Anticommuting sets for a multi-spin Ising model in a transverse field on an infinite decorated chain of three sites per cell

Each site has a spin ½ with Pauli matrices X, Y, Z, and a string is a product of these. H is the sum of h over all shifts of the site numbers by multiples of 3. Enclose the ground-state energy per cell, e₀, for
  (a) h = −Z₁Z₂Z₃ − Z₁Z₃Z₄Z₅ − 2X₁ − X₂ − 2X₃
  (b) h = 3Z₁Z₂Z₃ + 2Z₁Z₃Z₄Z₅ − X₁ − X₂ − X₃
  (c) h = −2Z₁Z₂Z₃ − 2Z₁Z₃Z₄Z₅ − X₁ − 5X₂ − X₃

Bounds are rounded outwards (lower ones down, upper ones up). Percentages come from the rounded numbers as printed.

(a) Giving each term its own lowest eigenvalue, e₀ ≥ −7. After averaging the state over shifts, a string and its shifts have the same mean. These terms anticommute:
  Z₁Z₂Z₃ with X₁, X₂, X₃
  Z₁Z₃Z₄Z₅ with X₁, X₃, X₄, X₅
A sum Σ aP of mutually anticommuting strings squares to Σ a², so it is at least −√(Σ a²). Splitting the terms into such groups,
  −2X₁ − Z₁Z₂Z₃ ≥ −√(4 + 1) = −√5
  −2X₃ − Z₁Z₃Z₄Z₅ ≥ −√(4 + 1) = −√5
  −X₂ ≥ −1
and e₀ ≥ −1 − 2√5 ≥ −5.4722.

Putting a = ⟨P⟩ gives Σ⟨P⟩² ≤ 1 on any such set. These inequalities can be added with weights, even where the sets overlap. The weighted sets
  3 × {Z₁Z₂Z₃, X₁}
  2 × {Z₁Z₂Z₃, X₂}
  1 × {Z₁Z₃Z₄Z₅, X₁}
  4 × {Z₁Z₃Z₄Z₅, X₃}
add up to 5⟨Z₁Z₂Z₃⟩² + 5⟨Z₁Z₃Z₄Z₅⟩² + 4⟨X₁⟩² + 2⟨X₂⟩² + 4⟨X₃⟩² ≤ 10. By Cauchy–Schwarz, with each squared coupling divided by its coefficient in that sum,
  ⟨h⟩² ≤ 10·(1/5 + 1/5 + 4/4 + 1/2 + 4/4) = 29,
so e₀ ≥ −√29 ≥ −5.3852.

For an upper bound, start from the state with X₁ = X₂ = X₃ = 1, repeated every three sites. With c = cos θ and s = sin θ, U = exp(iθG/2) has U†PU = cP + i·sPG if P anticommutes with G. Apply U, with all its repeats, in turn for
  G = Z₁Z₂Y₃, c₁ = 40/41, s₁ = 9/41
  G = Z₁Z₃Z₄Y₅, c₂ = 40/41, s₂ = 9/41
Only products of the fixed strings have nonzero means in the starting state, so ⟨Z₁Z₂Z₃⟩ = s₁c₂ = 360/1681, ⟨Z₁Z₃Z₄Z₅⟩ = c₁s₂ = 360/1681, ⟨X₁⟩ = c₁c₂² = 64000/68921, ⟨X₂⟩ = ⟨X₃⟩ = c₁c₂ = 1600/1681. This gives ⟨h⟩ = −360/1681 − 360/1681 − 2·(64000/68921) − 1600/1681 − 2·(1600/1681) ≤ −5.1409.

Hence −5.3852 ≤ e₀ ≤ −5.1409, a gap of 4.8% of the trial energy's depth below the spectrum's mean (at 0). A ring of 12 sites gives −5.174 (uncertified).

(b) Term by term, e₀ ≥ −8. Grouping the terms,
  −X₂ + 3Z₁Z₂Z₃ ≥ −√(1 + 9) = −√10
  −X₃ + 2Z₁Z₃Z₄Z₅ ≥ −√(1 + 4) = −√5
  −X₁ ≥ −1
and e₀ ≥ −1 − √5 − √10 ≥ −6.3984.

The weighted sets
  4 × {Z₁Z₂Z₃, X₁}
  5 × {Z₁Z₂Z₃, X₂}
  1 × {Z₁Z₃Z₄Z₅, X₁}
  5 × {Z₁Z₃Z₄Z₅, X₃}
add up to 9⟨Z₁Z₂Z₃⟩² + 6⟨Z₁Z₃Z₄Z₅⟩² + 5⟨X₁⟩² + 5⟨X₂⟩² + 5⟨X₃⟩² ≤ 15. By Cauchy–Schwarz,
  ⟨h⟩² ≤ 15·(9/9 + 4/6 + 1/5 + 1/5 + 1/5) = 34,
so e₀ ≥ −√34 ≥ −5.8310.

For an upper bound, take these blocks side by side (unnormalized, with Z = 1 on ↑), repeated every three sites:
  |↑↑⟩ + 7|↑↓⟩ + |↓↓⟩ on sites 1 and 3, with ⟨X₁⟩ = ⟨X₃⟩ = 14/51, ⟨Z₁⟩ = 49/51, ⟨Z₁Z₃⟩ = −47/51
  7|↑⟩ + |↓⟩ on site 2, with ⟨X₂⟩ = 7/25, ⟨Z₂⟩ = 24/25
A term's mean is the product of its parts' means in the blocks. This gives ⟨h⟩ = 3·(−47/51)·(24/25) + 2·(−47/51)·(49/51)·(24/25) − 14/51 − 7/25 − 14/51 ≤ −5.1831.

Hence −5.8310 ≤ e₀ ≤ −5.1831, a gap of 13% of the trial energy's depth below the spectrum's mean (at 0). A ring of 12 sites gives −5.323.

(c) Term by term, e₀ ≥ −11. Grouping the terms,
  −5X₂ − 2Z₁Z₂Z₃ ≥ −√(25 + 4) = −√29
  −X₃ − 2Z₁Z₃Z₄Z₅ ≥ −√(1 + 4) = −√5
  −X₁ ≥ −1
and e₀ ≥ −1 − √5 − √29 ≥ −8.6213.

The weighted sets
  7 × {Z₁Z₂Z₃, X₂}
  2 × {Z₁Z₃Z₄Z₅, X₁}
  2 × {Z₁Z₃Z₄Z₅, X₃}
  3 × {Z₁Z₃Z₄Z₅, X₅}
add up to 7⟨Z₁Z₂Z₃⟩² + 7⟨Z₁Z₃Z₄Z₅⟩² + 2⟨X₁⟩² + 10⟨X₂⟩² + 2⟨X₃⟩² ≤ 14. By Cauchy–Schwarz,
  ⟨h⟩² ≤ 14·(4/7 + 4/7 + 1/2 + 25/10 + 1/2) = 65,
so e₀ ≥ −√65 ≥ −8.0623.

For an upper bound, start from the state with X₁ = X₂ = X₃ = 1, repeated every three sites. Apply U, with all its repeats, in turn for
  G = Z₁Z₂Y₃, c₁ = 24/25, s₁ = 7/25
  G = Z₁Z₃Z₄Y₅, c₂ = 40/41, s₂ = 9/41
Then ⟨Z₁Z₂Z₃⟩ = s₁c₂ = 56/205, ⟨Z₁Z₃Z₄Z₅⟩ = c₁s₂ = 216/1025, ⟨X₁⟩ = c₁c₂² = 1536/1681, ⟨X₂⟩ = ⟨X₃⟩ = c₁c₂ = 192/205. This gives ⟨h⟩ = −2·(56/205) − 2·(216/1025) − 1536/1681 − 5·(192/205) − 192/205 ≤ −7.5010.

Hence −8.0623 ≤ e₀ ≤ −7.5010, a gap of 7.5% of the trial energy's depth below the spectrum's mean (at 0). A ring of 12 sites gives −7.570.